Bounds on the magnetization curve of the spin-1 Heisenberg antiferromagnet on the Cairo pentagonal lattice with centred pentagons, J = (1/4, 1/3, 2/3, 2/3, 1)

Spins 1 sit on the infinite Cairo pentagonal lattice with centred pentagons. Its 2D cell has ten sites (A1, A2, B1 to B4, C1 to C4), and B3(0,−1) is B3 shifted by (0,−1) cells. Each cell's 30 bonds form five symmetry classes:
class 1, J₁ = 1/4: A1–B1, A1–B2, A1–B3(0,−1), A1–B4, A2–B1(1,1), A2–B2(1,0), A2–B3, A2–B4 (making a connected net)
class 2, J₂ = 1/3: B1–B4(−1,0), B2–B3 (making dimers)
class 3, J₃ = 2/3: A1–C1, A1–C2, A1–C3, A1–C4, A2–C1, A2–C2(0,1), A2–C3(1,1), A2–C4(1,0) (spokes, making a connected net)
class 4, J₄ = 2/3: B1–C3, B2–C4, B3–C2(0,1), B4–C1 (spokes, making dimers)
class 5, J₅ = 1: B1–C2(−1,0), B1–C4, B2–C1, B2–C3(0,1), B3–C1, B3–C3(0,1), B4–C2, B4–C4(1,0) (spokes, making squares)
H = Σ J Sᵢ·Sⱼ − h Σ Sᶻᵢ counts each bond once, with ħ = 1. Bound the ground-state energy per site e at every h ≥ 0, and the field h* at which all spins become polarized.

Decimal bounds and ranges are rounded outwards (lower ends down, upper ends up). Gaps and the trial energy's size come from the rounded bounds.

Let c₁, c₂, c₃, c₄, c₅ be the mean of ⟨S·S⟩ over each class, and m that of ⟨Sᶻ⟩, which by site letter is m = (1/5)m(A) + (2/5)m(B) + (2/5)m(C). Then e = (1/5)c₁ + (1/15)c₂ + (8/15)c₃ + (4/15)c₄ + (4/5)c₅ − hm. A piece with total spin T has Tᶻ ≤ T, so any rising line under its levels, plotted against T, is an operator inequality in Tᶻ. Averaged over the piece's symmetry copies, it holds for these means in any state. S₁, S₂, … are a piece's spins as listed, and a sum of spins shares its letter with its quantum number.

The bond A1–B1 has levels −2, −1, 1 at T = 0, 1, 2, so c₁ ≥ max[−2, m(A) + m(B) − 2, 2m(A) + 2m(B) − 3].
The bond B1–B4(−1,0) likewise gives c₂ ≥ max[−2, 2m(B) − 2, 4m(B) − 3].
The bond A1–C1 likewise gives c₃ ≥ max[−2, m(A) + m(C) − 2, 2m(A) + 2m(C) − 3].
The bond B1–C3 likewise gives c₄ ≥ max[−2, m(B) + m(C) − 2, 2m(B) + 2m(C) − 3].
The bond B1–C2(−1,0) likewise gives c₅ ≥ max[−2, m(B) + m(C) − 2, 2m(B) + 2m(C) − 3].
(a) On the bow tie {B1, A1, C3, C4, B4(−1,0)}, K = S₂+S₃, L = S₄+S₅, M = K+L and T = S₁+M give S₁·M + 2S₄·S₅ + 2S₂·S₃ = (1/2)T(T+1) − (1/2)M(M+1) + L(L+1) + K(K+1) − 9. Its lowest level for each T is −8, −8, −5, −2, 3, 8 at T = 0, 1, 2, 3, 4, 5, and Tᶻ averages to m(A) + 2m(B) + 2m(C). So
  c₁ + c₂ + 2c₃ + c₄ + 3c₅ ≥ max[−8, 3m(A) + 6m(B) + 6m(C) − 11, 5m(A) + 10m(B) + 10m(C) − 17].
(b) On the bow tie {C1, A1, B4, B2, B3}, K = S₂+S₃, L = S₄+S₅, M = K+L and T = S₁+M give 2S₁·M + S₄·S₅ + S₂·S₃ = T(T+1) − M(M+1) + (1/2)L(L+1) + (1/2)K(K+1) − 6. Its lowest level for each T is −7, −8, −8, −8, 0, 10 at T = 0, 1, 2, 3, 4, 5, and Tᶻ averages to m(A) + 3m(B) + m(C). So
  c₁ + c₂ + 2c₃ + 2c₄ + 4c₅ ≥ max[−8, 8m(A) + 24m(B) + 8m(C) − 32, 10m(A) + 30m(B) + 10m(C) − 40].
(c) The bow tie {C1, A1, B2, A2, B3} has the levels of (b), and Tᶻ averages to 2m(A) + 2m(B) + m(C). So
  2c₁ + 4c₃ + 4c₅ ≥ max[−8, 16m(A) + 16m(B) + 8m(C) − 32, 20m(A) + 20m(B) + 10m(C) − 40].

Minimizing e under these, with c₁ ≤ 1, c₂ ≤ 1, c₃ ≤ 1, c₄ ≤ 1, c₅ ≤ 1, |m(A)| ≤ 1, |m(B)| ≤ 1 and |m(C)| ≤ 1, gives a broken line:
h | optimal c₁, c₂, c₃, c₄, c₅ | optimal m(A), m(B), m(C) | e ≥
0 to 4 | 1, 1, −5/4, −5/4, −5/4 | 1/3, 1/3, 5/12 | −26/15 − (11/30)h
4 to 20/3 | 1, 1, −1, −1/2, −1/2 | 1/2, 3/4, 1/2 | −4/5 − (3/5)h
above 20/3 | 1, 1, 1, 1, 1 | 1, 1, 1 | 28/15 − h
As e is concave in h, and its slope is at least −1, only the corners need proof, each by a positive combination of the inequalities:
  h = 0: e = (1/15)(−c₁) + (1/15)(−c₂) + (2/15)(c₁ + c₂ + 2c₃ + 2c₄ + 4c₅) + (2/15)(c₁ + 2c₃ + 2c₅) ≥ −1/15 − 1/15 − 16/15 − 8/15 = −26/15
  h = 4: e = (1/15)(−c₁) + (1/5)(−c₂) + (4/15)(c₁ + c₂ + 2c₃ + c₄ + 3c₅ − 3m(A) − 6m(B) − 6m(C)) ≥ −1/15 − 1/5 − 44/15 = −16/5
  h = 20/3: e = (1/15)(−c₁) + (1/5)(−c₂) + (4/15)(c₁ + c₂ + 2c₃ + c₄ + 3c₅ − 5m(A) − 10m(B) − 10m(C)) ≥ −1/15 − 1/5 − 68/15 = −24/5

Trial states give upper bounds. In the cone state the spins have azimuth 0° at A1, 0° at A2, 0° at B1, 0° at B2, 0° at B3, 0° at B4, 180° at C1, 180° at C2, 180° at C3, 180° at C4 in every cell, and one polar angle θ. So e ≤ −(4/3) sin²θ + (28/15) cos²θ − h cos θ, which is least at cos θ = (5/32)h, up to 1.
State 1 has all spins up: c₁ = 1, c₂ = 1, c₃ = 1, c₄ = 1, c₅ = 1 and m = 1, so e ≤ 28/15 − h.

The pieces are added one at a time below. Gaps are relative to 1.333, the size of the trial energy at h = 0. The last column is what the inequalities allow once e is at most the trial energy, before that is rounded.
h | e ≥ from bonds | with (a) | with (b) | with (c) | e ≤ | gap | m over its saturated value
0 | −3.734 | −2.400 | −2.134 | −1.734 | −1.333 (cone) | 30% | ≤ 0.47
1 | −3.734 | −2.600 | −2.374 | −2.100 | −1.411 (cone) | 52% | ≤ 0.60
2 | −3.734 | −2.800 | −2.623 | −2.467 | −1.645 (cone) | 62% | ≤ 0.68
3 | −3.767 | −3.000 | −2.900 | −2.834 | −2.036 (cone) | 60% | 0.10 to 0.76
4 | −3.867 | −3.200 | −3.200 | −3.200 | −2.583 (cone) | 46% | 0.21 to 0.84
5 | −4.367 | −3.800 | −3.800 | −3.800 | −3.286 (cone) | 39% | 0.31 to 0.91
6 | −4.934 | −4.400 | −4.400 | −4.400 | −4.145 (cone) | 19% | 0.47 to 0.99

Above h = 20/3 the lower bound equals the polarized state's energy, so h* ≤ 20/3 < 6.667. The cone is lower than that state up to h = 32/5. Small tilts εu, with u = −2, −2, −2, −2, −2, −2, 3, 3, 3, 3 on A1, A2, B1, B2, B3, B4, C1, C2, C3, C4, do better. As Σ(uᵢ − uⱼ)² is 0, 0, 200, 100 and 200 by class, they change a cell's energy by ε²/2 times hΣSᵢuᵢ² − ΣJSᵢSⱼ(uᵢ − uⱼ)² = 60h − 400, which is negative for h < 20/3. So h* = 20/3 exactly.